Building a superpotential for the exponential well, one function at a time

In the continuum in three dimensions, H = −∇² + V(r) (ħ = 1, mass ½), with V(r) = −25e^(−r). Bound the lowest level E with ℓ = 0 and with ℓ = 1 by factorizing H. Errors are relative to the binding energy.

Bounds are rounded outwards (lower ones down, upper ones up). Errors come from the printed numbers, unless stated otherwise.

For ℓ = 0 and any φ(r), let A = d/dr − 1/r + φ. On reduced radial functions H = A†A + L, where L = V + φ′ + 2φ/r − φ², so E ≥ inf L (Barta), as A†A ≥ 0. If the solution of Au = 0 has a finite norm and energy, it gives the upper bound ⟨L⟩. Maximizing inf L is a convex problem. Of 27 candidate terms, each step adds the one that does best and can be rounded and proved in interval arithmetic, with near ties going to the shorter formula. A few of the others, picked by rank, are compared with it, using unrounded and uncertified optima. The tables give each step's bounds, L at a few radii, and the time to round and prove the lower bound. Errors are measured from the middle of the node count's interval.

1. Alone, r e^(−r) leaves an error of 6.8%. Using r/√(0.25 + r²) instead would make it about the same, and using r/(1 + r²) instead would make it 2.0 times as large. With φ = 5.4r e^(−r), L = −8.8e^(−r) − 5.4r e^(−r) − 29.16r²e^(−2r) ≥ −9.79, tightest at r ≈ 0.65.
2. Adding r/√(4 + r²) removes 47% of the error. That gain would be 98% as large with r e^(−r²), under 1% with 1/√r and under 1% with a constant. With φ = 4.4r e^(−r) + 1.6r/√(4 + r²), L = 4.8/√(4 + r²) − 2.56r²/(4 + r²) − 1.6r²/(4 + r²)^(3/2) − 11.8e^(−r) − 4.4r e^(−r) − 14.08r²e^(−r)/√(4 + r²) − 19.36r²e^(−2r) ≥ −9.5, tightest at r ≈ 0.83. Here u = r exp(−1.6√(4 + r²) + 4.4e^(−r) + 4.4r e^(−r)).
3. Adding r/√(1 + r²) removes 93% of the error. That gain would be 96% as large with r/(1 + r²), 89% with e^(−r) and 73% with 1/r. With φ = 5.58r e^(−r) + 6.2r/√(4 + r²) − 3.41r/√(1 + r²), φ′ = 5.58(1 − r)e^(−r) + 24.8/(4 + r²)^(3/2) − 3.41/(1 + r²)^(3/2) and L ≥ −9.19, tightest at r ≈ 0, 0.49 and 1.1.

A validated node count gives −9.166499 < E < −9.166498.
step | lower | error | upper | error | L(0.1) | L(0.36) | L(0.65) | L(1) | L(2) | time
1 | −9.79 | 6.8% | u ∉ L² | – | −8.69 | −9.34 | −9.78 | −9.17 | −4.79 | 9 ms
2 | −9.5 | 3.6% | −9.147 | 0.21% | −8.91 | −8.93 | −9.39 | −9.40 | −6.77 | 30 ms
3 | −9.19 | 0.26% | −9.16608 | 0.0046% | −9.070 | −9.173 | −9.179 | −9.185 | −8.594 | 60 ms

Refitting without one term multiplies the final unrounded error by 59 (r e^(−r)), 18 (r/√(4 + r²)) and 14 (r/√(1 + r²)).

For ℓ = 1, L = V + φ′ + 4φ/r − φ².

1. Alone, r/√(0.25 + r²) leaves an error of 12%. Using a constant instead would make it 1.8 times as large, and using 1/(5 + r) instead would make it 2.6 times as large. With φ = 2.2r/√(0.25 + r²), L = 11/√(0.25 + r²) − 4.84r²/(0.25 + r²) − 2.2r²/(0.25 + r²)^(3/2) − 25e^(−r) ≥ −4.84, tightest at r ≈ 0.94 and ∞. Here u = r² exp(−2.2√(0.25 + r²)).
2. Adding r e^(−0.5r) removes 56% of the error. That gain would be 89% as large with r e^(−0.04r²). With φ = 1.3r/√(0.25 + r²) + 1.5r e^(−0.5r), L = 6.5/√(0.25 + r²) + 7.5e^(−0.5r) − 0.75r e^(−0.5r) − 1.69r²/(0.25 + r²) − 3.9r²e^(−0.5r)/√(0.25 + r²) − 1.3r²/(0.25 + r²)^(3/2) − 25e^(−r) − 2.25r²e^(−r) ≥ −4.55, tightest at r ≈ 1.2. Here u = r² exp(−1.3√(0.25 + r²) + 6e^(−0.5r) + 3r e^(−0.5r)).
3. Adding r/(4 + r²) removes 91% of the error. That gain would be 93% as large with r e^(−5r). With φ = −0.7r/√(0.25 + r²) + 9.81r e^(−0.5r) − 16.66r/(4 + r²), φ′ = −1.4/(1 + 4r²)^(3/2) + 4.905(2 − r)e^(−0.5r) + 16.66(2 + r)(r − 2)/(4 + r²)² and L ≥ −4.347, tightest at r ≈ 0.31, 0.94 and 1.6.

A validated node count gives −4.32609 < E < −4.32608.
step | lower | error | upper | error | L(0.3) | L(0.71) | L(1.1) | L(1.6) | L(3) | time
1 | −4.84 | 12% | −4.289 | 0.86% | −1.94 | −4.55 | −4.74 | −4.09 | −3.04 | 20 ms
2 | −4.55 | 5.2% | −4.3183 | 0.18% | −2.82 | −4.20 | −4.54 | −4.42 | −3.58 | 40 ms
3 | −4.347 | 0.48% | u ∉ L² | – | −4.346 | −4.338 | −4.345 | −4.345 | −3.271 | 60 ms

At step 3 the dual optimum (uncertified), the lowest-energy distribution that these terms can't rule out, puts probabilities 0.06, 0.55 and 0.39 at r ≈ 0.336, 0.908 and 1.62. Its ⟨r⟩ ≈ 1.15 and ⟨V⟩ ≈ −8.55 compare with the true 1.16 and −8.56.

These factorizations alone put the excitation energy between 4.819 and 4.872.